Building Bazley's bound for ¹A₁, ³B₂ and ¹B₂ in He₃H⁵⁺ (centred triangle, R = 1.25 bohr)

Two electrons move in the continuum around fixed nuclei: He(2), He(3) and H form an equilateral triangle, at a distance R from He(1) at its centre, where R = 1.25. In atomic units Ĥ = h₁ + h₂ + 1/r₁₂, with h = −∇²/2 − 2/r_He(1) − 2/r_He(2) − 2/r_He(3) − 1/r_H. Energies omit the nuclear repulsion, 2/1.25 + 2·4/1.25 + 2·2/2.165 + 4/2.165 ≈ 11.695. The point group is C2v, with He(1) at (0, 0, 0.18), He(2) at (0, 1.08, −0.45), He(3) at (0, −1.08, −0.45) and H at (0, 0, 1.43). In each of the sectors ¹A₁ (totally symmetric), ³B₂ (transforming like y) and ¹B₂, the levels are E₀ ≤ E₁ ≤ …, with each multiplet counted once. Which configurations carry the lower bound on E₀?

Bounds are rounded outwards (lower ones down, upper ones up). Gaps and percentages come from the printed numbers.

The states of h below −1.97 are counted by the eigenvalues above 1 of its Birman–Schwinger kernel. Expanding that in 1540 Sturmians, with a bound on the rest, shows that eigenvalue number 13 is at most 0.956, so there are only 12: 6×a₁ + 3×b₂ + 2×b₁ + a₂. Gaussian orbitals |i⟩ approximate those, and 2×b₁ + 4×a₁ + 2×b₂ + a₂ more, marked °, allow for correlation. Bounds on their residuals prove h ≥ Σ eᵢ|i⟩⟨i| − 1.97(1 − P), where P projects on all 21. These are the main ones used below, with their radius about the centre of charge, their mean inverse distance from each kind of centre (which shows where they sit) and their e:

orbital | √⟨r²⟩ | ⟨1/r_He(1)⟩ | ⟨1/r_He(2)⟩ | ⟨1/r_H⟩ | e
1a₁ | 0.853 | 1.91 | 0.94 | 0.71 | −6.109
1b₂ | 1.30 | 0.86 | 1.34 | 0.49 | −4.838
2a₁ | 1.31 | 1.18 | 1.09 | 0.73 | −4.286
3a₁ | 1.59 | 1.00 | 0.67 | 1.01 | −3.340
1b₁ | 1.4 | 0.88 | 0.66 | 0.57 | −3.305
4a₁ | 1.8 | 0.68 | 0.67 | 0.61 | −2.724
2b₂ | 1.8 | 0.72 | 0.66 | 0.66 | −2.643
1a₂ | 2.0 | 0.60 | 0.62 | 0.45 | −2.353
3b₂ | 2.5 | 0.52 | 0.56 | 0.38 | −2.160
7a₁° | 1.9 | 1.11 | 0.70 | 0.81 | −1.688
4b₂° | 1.7 | 0.99 | 1.00 | 0.50 | −1.301
9a₁° | 1.9 | 1.22 | 0.94 | 0.53 | −1.227

Without repulsion a configuration has its bare energy, the sum of its e. A state with an electron outside P is only known to lie above −6.109 − 1.97 = −8.079, a ceiling on every bound from these orbitals. Bazley's projection restores part of the repulsion: by Cauchy–Schwarz, 1/r₁₂ is at least the operator that is (Q r₁₂ Q)⁻¹ on a set Q of configurations and 0 elsewhere, so that replacement lowers every level. A bound is set either by an eigenvalue of the matrix inside Q or by something left outside. Q starts from the lowest configuration. Each later step adds the lowest one outside if that holds the bound down, and otherwise the one that gains most at that step. The first few give a certificate: with their bare energies D on a diagonal and a rounded matrix M ≥ Q r₁₂ Q, completing squares in D + M⁻¹ − x leaves as many negative ones as there are eigenvalues below x. That is done with the exact M⁻¹ and shown rounded, without terms under 0.0005, and rounding M and x can leave it a little below the table's row for the same configurations. The conclusions use each table's last row, and not these short certificates.

¹A₁ has 10·11/2 (a₁⊗a₁) + 5·6/2 (b₂⊗b₂) + 4·5/2 (b₁⊗b₁) + 2·3/2 (a₂⊗a₂) = 83 configurations. From above, 256 correlated Gaussians give −11.1123, which leaves 1.1057 to recover from bare (1a₁)².

added to Q | its bare energy | bound set by | E₀ ≥ | recovered
(1a₁)² | −6.109 − 6.109 = −12.218 | Q's matrix | −11.302 | 82.8%
1a₁ 3a₁ | −6.109 − 3.340 = −9.449 | Q's matrix | −11.272 | 85.6%
1a₁ 2a₁ | −6.109 − 4.286 = −10.395 | Q's matrix | −11.256 | 87.0%
(1b₂)² | −4.838 − 4.838 = −9.676 | Q's matrix | −11.244 | 88.1%
(2a₁)² | −4.286 − 4.286 = −8.572 | Q's matrix | −11.233 | 89.1%
1a₁ 7a₁° | −6.109 − 1.688 = −7.797 | Q's matrix | −11.226 | 89.7%
1a₁ 9a₁° | −6.109 − 1.227 = −7.336 | Q's matrix | −11.220 | 90.3%
all 83 |  | Q's matrix | −11.168 | 95.0%

For the first three, with x = −11.257:

rows of M | rows of M⁻¹, to four decimals | diagonal of D + M⁻¹ − x
1.092  −0.271  −0.212 | 0.9882  0.1667  0.1600 | 0.0272
−0.271  1.596  0.011 | 0.1667  0.6547  0.0217 | 2.4627
−0.212  0.011  1.298 | 0.1600  0.0217  0.7964 | 1.6584

The quadratic form is about 2.463(v₂ + 0.068v₁ + 0.009v₃)² + 1.658(v₃ + 0.096v₁)² + 0.0007v₁². Outside Q nothing is below (1b₂)² at −9.676, so E₀ ≥ −11.257, against the table's −11.256.

³B₂ has 10·5 (a₁⊗b₂) + 4·2 (b₁⊗a₂) = 58 configurations. From above, 256 correlated Gaussians give −10.2811, which leaves 0.6659 to recover from bare 1a₁ 1b₂.

added to Q | its bare energy | bound set by | E₀ ≥ | recovered
1a₁ 1b₂ | −6.109 − 4.838 = −10.947 | Q's matrix | −10.346 | 90.3%
1b₂ 3a₁ | −4.838 − 3.340 = −8.178 | Q's matrix | −10.330 | 92.7%
1b₂ 2a₁ | −4.838 − 4.286 = −9.124 | Q's matrix | −10.322 | 93.9%
1a₁ 3b₂ | −6.109 − 2.160 = −8.269 | Q's matrix | −10.316 | 94.8%
1b₂ 7a₁° | −4.838 − 1.688 = −6.526 | Q's matrix | −10.313 | 95.2%
1a₁ 4b₂° | −6.109 − 1.301 = −7.410 | Q's matrix | −10.310 | 95.7%
2a₁ 2b₂ | −4.286 − 2.643 = −6.929 | Q's matrix | −10.308 | 96.0%
all 58 |  | Q's matrix | −10.294 | 98.1%

For the first three, with x = −10.323:

rows of M | rows of M⁻¹, to four decimals | diagonal of D + M⁻¹ − x
1.663  −0.330  −0.259 | 0.6325  0.0953  0.0785 | 0.0085
−0.330  2.115  0.091 | 0.0953  0.4881  −0.0100 | 2.6331
−0.259  0.091  1.976 | 0.0785  −0.0100  0.5168 | 1.7158

The quadratic form is about 2.633(v₂ + 0.036v₁ − 0.004v₃)² + 1.716(v₃ + 0.046v₁)² + 0.0014v₁². Outside Q nothing is below 1a₁ 2b₂ at −8.752, so E₀ ≥ −10.323, against the table's −10.322.

¹B₂ has 10·5 (a₁⊗b₂) + 4·2 (b₁⊗a₂) = 58 configurations. From above, 256 correlated Gaussians give −9.9744, which leaves 0.9726 to recover from bare 1a₁ 1b₂.

added to Q | its bare energy | bound set by | E₀ ≥ | recovered
1a₁ 1b₂ | −6.109 − 4.838 = −10.947 | Q's matrix | −10.124 | 84.6%
1b₂ 2a₁ | −4.838 − 4.286 = −9.124 | Q's matrix | −10.104 | 86.7%
1a₁ 3b₂ | −6.109 − 2.160 = −8.269 | Q's matrix | −10.085 | 88.6%
1a₁ 4b₂° | −6.109 − 1.301 = −7.410 | Q's matrix | −10.070 | 90.2%
1b₂ 4a₁ | −4.838 − 2.724 = −7.562 | Q's matrix | −10.065 | 90.7%
1b₂ 9a₁° | −4.838 − 1.227 = −6.065 | Q's matrix | −10.060 | 91.2%
1b₁ 1a₂ | −3.305 − 2.353 = −5.658 | Q's matrix | −10.058 | 91.4%
all 58 |  | Q's matrix | −10.031 | 94.2%

For the first three, with x = −10.086:

rows of M | rows of M⁻¹, to four decimals | diagonal of D + M⁻¹ − x
1.216  −0.263  −0.294 | 0.8822  0.1674  0.0977 | 0.0212
−0.263  1.328  0.099 | 0.1674  0.7870  −0.0115 | 1.7490
−0.294  0.099  2.486 | 0.0977  −0.0115  0.4143 | 2.2313

The quadratic form is about 2.231(v₃ + 0.044v₁ − 0.005v₂)² + 1.749(v₂ + 0.096v₁)² + 0.0008v₁². Outside Q nothing is below 1a₁ 2b₂ at −8.752, so E₀ ≥ −10.086, against the table's −10.085.

Taking out of the full Q every configuration with an orbital of one symmetry lowers the bounds by:

orbitals | ¹A₁ | ³B₂ | ¹B₂
a₁ | 1.050 (to bare (1a₁)²) | 0.653 (to bare 1a₁ 1b₂) | 0.916 (to bare 1a₁ 1b₂)
b₂ | 0.029 | 0.653 (to bare 1a₁ 1b₂) | 0.916 (to bare 1a₁ 1b₂)
b₁ | 0.012 | 0.002 | 0.009
a₂ | 0.002 | 0.002 | 0.009

The full bounds took 15 s. In the vector that attains each (uncertified), the slack comes from the projected repulsion and from replacing h by e. Those two parts reach from the unrounded bound up to that vector's own true energy, and so need not add up to the gap to the Gaussians' upper bound. That gap is also given relative to the ionization energy (the ion's ground energy, from a separate trial function, less this level's upper bound: −6.108 + 11.112 = 5.004 for ¹A₁, −6.108 + 10.281 = 4.173 for ³B₂, −6.108 + 9.974 = 3.866 for ¹B₂).

sector | leading weights | true − projected repulsion | ⟨h₁ + h₂⟩ − bare | gap
¹A₁ | (1a₁)² 0.972, 1a₁ 2a₁ 0.011, 1a₁ 3a₁ 0.0067 | 1.0445 − 0.9805 = 0.0640 | 0.0027 | 0.0557 (1.1%)
³B₂ | 1a₁ 1b₂ 0.993, 1b₂ 2a₁ 0.0028, 1b₂ 3a₁ 0.0018 | 0.6488 − 0.6374 = 0.0114 | 0.0023 | 0.0129 (0.31%)
¹B₂ | 1a₁ 1b₂ 0.980, 1b₂ 2a₁ 0.011, 1a₁ 3b₂ 0.0038 | 0.9383 − 0.8713 = 0.0670 | 0.0033 | 0.0566 (1.5%)